Be₂⁷⁺ at a bond length of 6, lowest δu state: finding a lower bound with a short, complete proof

An electron moves around two fixed nuclei on the z axis: A, of charge 4, at z = −3, and B, of charge 4, at z = 3. Its distances are a from A and b from B. E is the lowest level with angular momentum 2 about the z axis that is odd in z. In atomic units, without the constant Coulomb energy between A and B,
  H = −∇²/2 + V, with V = −4/a − 4/b.
A large variational calculation gives a computed E, which guides the searches but is not used in the proofs. The task is to prove a lower bound without a basis set, and to find an upper bound.

The configurations are |a − b| ≤ 6 ≤ a + b. Let c = (a² + b² − 36)/(2ab), the cosine of the angle between the directions to A and B. Also z = (a² − b²)/12. The lowest state is unique and has no nodes beyond those that its symmetry forces, so it is χ times a function of a and b that is symmetric in a and b, where χ = (x + iy)²z. As ∇²χ = 0, ∇²(χf) = χΔf, where Δf = ∇²f + 2∇χ·∇f/χ. Then
  |∇a|² = 1, |∇b|² = 1, ∇a·∇b = c, Δa = 6/(az) + 8/a, Δb = 8/b − 6/(bz).

The local energy of φ = χ exp(−S) is
  W = Hφ/φ = V + ΔS/2 − |∇S|²/2.
For any state ψ of this form, integration by parts gives ⟨ψ|H − W|ψ⟩ = ∫|∇ψ − ψ∇φ/φ|²/2 ≥ 0, so E ≥ inf W (Barta's inequality). Here S must be finite inside the region. It may have cusps, but no kink across a surface, which would add a delta function to W. To be checked by hand, the proof must be short, so allow at most 20 terms in the numerator of W minus a constant, as one fraction in a and b. Limits are for ε → 0⁺. Proved bounds are rounded outwards, the window comes from the printed bounds, and its percentage is rounded up.

A beam search adds simple terms to S one at a time, within that limit, with constants sized from the variational calculation. At each step it keeps up to three forms of S, judged by their gap to the computed E and the length of the numerator, and in all it tries only a few. The steps below retrace the winning form, and show in hindsight that all but the last fall short of the final bound. Each new term is compared with others that are picked afterwards, from those that do clearly worse, or from the best few of those that are too long for the search.

Start with S = α(a + b), for which
  W = 3α/(az) − 3α/(bz) + 4(α − 1)/a + 4(α − 1)/b − α² − α²c.
A search over simple configurations finds a few that bound inf W from above.
  At a = 6 + ε, b = ε (at B), εW tends to C₁ = 3α − 4, which must not be negative.
  At a = 1/ε + 6, b = 1/ε (far away, on the axis, on the side of B), W tends to W₁ = −2α².
So inf W ≤ W₁ + 2C₁ = −2α² + 6α − 8 = −7/2 − (2α − 3)²/2. Whatever the coefficients, that is at most −3.5.

Some candidates for a term βf, with all the coefficients optimized (computed):
  f | terms in the numerator | best β | inf W
  ln(a + b) | 15 | 0.89 | −2.87
  ab/(5 + a + b) | 36 | 1.8 | −1.68
  (a − b)² | 16 | −0.043 | −1.58
  ln(30 + (a − b)²) | 36 | −2.3 | −1.72
The winning form has f = (a − b)², for which Δf = 12a/(bz) − 12b/(az) + 36 − 16a/b − 16b/a − 4c, so that S = α(a + b) + β(a − b)².
The optimum has α ≈ 0.877 and β ≈ −0.0435, and gives inf W ≈ −1.575. To leave room to round the coefficients, aim for E ≥ −1.58. No short proof of that is found, so settle for E ≥ −1.6.

Round the coefficients to fractions one at a time, optimizing the rest again. Repeat with larger denominators, and keep the shortest proof found. With S = 22(a + b)/25 − (a − b)²/25,
  ∂S/∂a = 22/25 − 2(a − b)/25
  ∂S/∂b = 22/25 + 2(a − b)/25
  ΔS = 132/(25az) − 132/(25bz) − 12a/(25bz) + 176/(25a) + 12b/(25az) + 176/(25b) − 36/25 + 16a/(25b) + 16b/(25a) + 4c/25
Multiply W + 1.6 by D = 625ab(a + b), which is positive, one part at a time:
  D(V + 1.6) = −2500a² − 5000ab − 2500b² + 1000a²b + 1000ab²
  DΔS/2 = −19800 − 2700a − 2700b + 2200a² + 4400ab + 2200b² + 225a³ − 225a²b − 225ab² + 225b³
  D|∇S|²/2 = 2ab(11 − a + b)²(a + b) + 2(11 + a − b)(11 − a + b)(a + b)(−36 + a² + b²) + 2ab(11 + a − b)²(a + b)
    = −8712a − 8712b + 314a³ + 654a²b + 654ab² + 314b³ − 2a⁵ + 6a⁴b − 4a³b² − 4a²b³ + 6ab⁴ − 2b⁵
  N = D(W + 1.6) = −19800 + 6012a + 6012b − 300a² − 600ab − 300b² − 89a³ + 121a²b + 121ab² − 89b³ + 2a⁵ − 6a⁴b + 4a³b² + 4a²b³ − 6ab⁴ + 2b⁵
Using the symmetry, put a = 3 + 3v + w and b = 3 − 3v + w, with 0 ≤ v ≤ 1 and w ≥ 0. Then
  N = 7200 + 6552w − 20952v² − 624w² − 6984v²w + 64w³ + 15552v⁴ + 5184v⁴w
Rounding each coefficient down gives N ≥ 2Q, where
  Q = 3600 + 3275w − 10500v² − 312w² − 3495v²w + 32w³ + 7750v⁴ + 2590v⁴w = 825(2 − 3v²)² + 32w(5 − w)² + 100(1 − v²)²(3 + 20w) + 475w + 8w² + 505v²w + 25v⁴ + 590v⁴w
In the final forms, every term is a product of squares and of factors that are nonnegative in the allowed ranges, so W ≥ −1.6 everywhere, and E ≥ −1.6.

For an upper bound, try ψ = χP exp(−S), with S = α(a + b) and P a polynomial. With the parameters optimized (computed), a constant polynomial gives −1.4499.
For one more term in it, eight candidates are tried. The best, and a few of those that do clearly worse, would give:
  (a + b)²: −1.4500
  a² + b²: −1.4851
  a³ + b³: −1.5020
  a⁴ + b⁴: −1.5093
  (a − b)²: −1.5110
Keep (a − b)².

Take S = 6(a + b)/7 and P = 8 + (a − b)². By the variational principle E ≤ ⟨WP² + |∇P|²/2⟩/⟨P²⟩, where ⟨X⟩ is the mean of X with weight |χ|² exp(−2S). Here
  W = V + ΔS/2 − |∇S|²/2 = 18/(7az) − 18/(7bz) − 4/(7a) − 4/(7b) − 36(1 + c)/49
  P² = 64 + 16a² − 32ab + 16b² + a⁴ − 4a³b + 6a²b² − 4ab³ + b⁴
  |∇P|²/2 = 4a² − 8ab + 4b² − 4a²c + 8abc − 4b²c
Put a = 3(λ + μ) and b = 3(λ − μ). The volume element times |χ|² is proportional to λ²μ²(1 − μ²)²(λ² − 1)²(λ² − μ²), with μ from −1 to 1 and λ from 1 to ∞. Every integrand is then a polynomial times exp(−kλ), and the integrals Aₙ of λⁿ exp(−kλ) obey Aₙ = A₀ + nAₙ₋₁/k.
With the exact means, ⟨P²⟩ ≈ 412.337 and ⟨WP² + |∇P|²/2⟩ ≈ −622.647, which proves E ≤ −1.5100.

Together, −1.6 ≤ E ≤ −1.5100, a window of 0.09. The continuum for this symmetry starts at 0, so the state is bound, and the window is at most 6.0% of its binding energy.